Is Seidl's plan optimal for five particles with a Gaussian repulsion?

On a continuous line, the unit cells from x = 0 to 11 have constant densities ρ = A 0.35, B 0.6, C 0.65, D 0.55, E 0.3, F 0.15, G 0.2, H 0.45, J 0.65, K 0.65, L 0.45. Pairs at distance d repel with w = exp(−d²/4). V is the least mean repulsion of any plan, a joint distribution of the 5 positions with density ρ.

Bounds on V are rounded outwards (lower ones down, upper ones up), and percentages come from the printed numbers. Numbers after “at least” are rounded down, and those after “within” up, as is the constant κ.

With ∫xρ = 27.9 and ∫x²ρ ≈ 212.27, the mean d² of a pair is at most (1/2)(212.27 − 778.41/5) ≈ 28.3, which would need a fixed centre of mass. As w is falling and convex in d², V ≥ 0.0084.

The running totals of ρ are 0.35, 0.95, 1.6, 2.15, 2.45, 2.6, 2.8, 3.25, 3.9, 4.55, 5. Seidl's plan puts particles where they reach t, t + 1, t + 2, t + 3 and t + 4, for t uniform in (0, 1), moving linearly through
t | positions | repulsion, at the unrounded positions
0 | 0, 2.08, 3.73, 7.44, 9.15 | 1.392
0.15 | 0.43, 2.31, 4, 7.78, 9.38 | 1.497
0.25 | 0.71, 2.46, 4.33, 8, 9.54 | 1.510
0.35 | 1, 2.62, 4.67, 8.15, 9.69 | 1.508
0.45 | 1.17, 2.77, 5, 8.31, 9.85 | 1.461
0.55 | 1.33, 2.92, 5.67, 8.46, 10 | 1.398
0.6 | 1.42, 3, 6, 8.54, 10.11 | 1.399
0.8 | 1.75, 3.36, 7, 8.85, 10.56 | 1.510
0.9 | 1.92, 3.55, 7.22, 9, 10.78 | 1.501
0.95 | 2, 3.64, 7.33, 9.08, 10.89 | 1.496
1 | 2.08, 3.73, 7.44, 9.15, 11 | 1.490
Integrating over t gives V ≤ 1.466. The plan would be optimal if w were convex in d, but w is concave below d ≈ 1.41. The tangent at d = 2.25 stays under w down to 0, and using it on that stretch makes w convex and gives V ≥ 1.385. The two differ because neighbours come within 1.54.

A plan on cell centres becomes a continuous one, with the same distances, when all particles slide together across their cells. This one gives V ≤ 1.569:
probability | cells | d | repulsion, rounded
0.15 | ACDHK | 2, 3, 7, 9, 1, 5, 7, 4, 6, 2 | 1.640
0.1 | ACEHK | 2, 4, 7, 9, 2, 5, 7, 3, 5, 2 | 1.231
0.1 | ACEJK | 2, 4, 8, 9, 2, 6, 7, 4, 5, 1 | 1.553
0.1 | BCEJK | 1, 3, 7, 8, 2, 6, 7, 4, 5, 1 | 2.051
0.1 | BCFJK | 1, 4, 7, 8, 3, 6, 7, 3, 4, 1 | 1.805
0.2 | BDGJL | 2, 5, 7, 9, 3, 5, 7, 2, 4, 2 | 1.231
0.1 | BDHJL | 2, 6, 7, 9, 4, 5, 7, 1, 3, 2 | 1.640
0.1 | BDHKL | 2, 6, 8, 9, 4, 6, 7, 2, 3, 1 | 1.639
0.05 | CCFJL | 0, 3, 6, 8, 3, 6, 8, 3, 5, 2 | 1.686

For a lower bound, take any plan and round each coordinate up or down at random, independently and without bias, to a mesh of spacing h. That adds a variance of h²/6 on average, so if w″ ≤ κ the repulsion rises by at most κh²/6 for each pair, or 5κh²/3 in all. Here w″ peaks at d² = 6, and κ = 0.224 suffices. Whatever the plan, each cell's weight goes equally to its ends, giving node occupations m. So for any potential u on the nodes, the rounded plan costs at least the mesh bound, Σmu + min(repulsion − Σu), minimized over all their configurations. For h = 1, with an optimal u rounded:
x = 0, 1, 2, 3, 4, 5, 6, 7, 8, 9, 10, 11: m = 0.175, 0.475, 0.625, 0.6, 0.425, 0.225, 0.175, 0.325, 0.55, 0.65, 0.55, 0.225; u = 0, 0.498, 0.925, 0.927, 0.605, 0.196, 0.196, 0.546, 0.868, 0.911, 0.498, 0
Rounded down, Σmu is 3.2273 and the minimum is −1.7568, with particles at 1, 3, 6, 9 and 9.

Finer meshes, with upper bounds from sliding plans across cells of side h (the best of which stands for V in gap/V), give
h | nodes | mesh bound | 5κh²/3, rounded up | V ≥ | V ≤ | gap/V | time
1 | 12 | 1.470 | 0.374 | 1.096 | 1.569 | 32% | 0.03 s
1/2 | 23 | 1.468 | 0.094 | 1.374 | 1.498 | 8.4% | 0.1 s
1/4 | 45 | 1.465 | 0.024 | 1.441 | 1.474 | 2.2% | 2 s

The best of these bounds are 1.441 ≤ V ≤ 1.466, so Seidl's plan is within 1.8%, but not proved optimal. Changing the range in w = exp(−d²/s), and taking the better of the mesh h = 1/4 and the bounds from Seidl's plan:
s | V ≥ | V ≤ | Seidl's plan | which is
1 | 0.1623 | 0.1624 | 0.1624 | optimal, as the tangent at d = 1.13 leaves w unchanged at all its distances
9 | 2.6612 | 2.6770 | 2.6876 | too high by at least 0.39%
36 | 5.5718 | 5.5775 | 5.6552 | too high by at least 1.3%